A Delsarte–Yudin test of 14 mutually unbiased bases in dimension 13 as a ground state of −ln r on ℂP¹²

N = 182 pure states of a system with 13 levels act as classical particles. Unit vectors x and y have the distance r = √(1 − |⟨x,y⟩|²). The energy E sums −ln r over all 16471 pairs, and E₀ is its minimum. The candidate is all 14 mutually unbiased bases that are known to exist here.

Bounds are rounded outwards (lower ones down, upper ones up).

A vector is orthogonal to the 12 others of its basis, and has squared overlap 1/13 with the 169 in other bases.

With t = |⟨x,y⟩|², a pair has f(t) = −½ ln(1 − t). The zonal polynomials of ℂP¹² are P₁ = (13t − 1)/12, P₂ = (105t² − 28t + 1)/78, P₃ = (680t³ − 360t² + 45t − 1)/364, … Decimals are calculated from unrounded values, and then rounded.
t | partners n | f | P₁ | P₂ | P₃
0 | 12 | 0 | −1/12 | 1/78 | −1/364
1/13 | 169 | 0.040021354 | 0 | −15/2197 | 352/199927
So E/N = ½ Σ n f = 3.3818044. The candidate's structure factors S_k = 1 + Σ n P_k are S₁ = 0, S₂ = 0, S₃ = 1496/1183, so it's a 2-design. Any configuration's S_k are sums of squares, and for h = Σ c_k P_k,
2E/N = 182c₀ − h(1) + Σ n (f − h) + Σ_(k≥1) c_k S_k.
A bound needs h ≤ f and c₁, c₂, … ≥ 0.

Equality needs h to touch f at each of the candidate's values of t, tangentially except at 0. That takes degree 2, which the design's strength covers. The divided differences of f at 0, 1/13, 1/13 are
order 0: 0, 0.040021354, 0.040021354
order 1: 0.5202776, 0.54166667
order 2: 0.27805787
Newton's products expand as
t = 1/13 + (12/13) P₁
t(t − 1/13) = 6/1183 + (148/845) P₁ + (26/35) P₂
So h = 0.041431622 + 0.52895751 P₁ + 0.20655727 P₂. The slack f − h = t(t − 1/13)² f⁽³⁾(ξ)/6 is nonnegative, like every derivative of f.

Hence E₀/N ≥ (182c₀ − h(1))/2 ≈ (182 × 0.041431622 − 0.7769464)/2. Both slack sums vanish exactly on the candidate, so it is a ground state, and 3.381804 ≤ E₀/N ≤ 3.381805. Newton's products have no negative coefficient on P₁, P₂, …, so the proof works for every f with nonnegative derivatives: the candidate is universally optimal in Cohn and Kumar's sense.

Lower degrees give 3.3726 (degree 1, contacts at 0.072).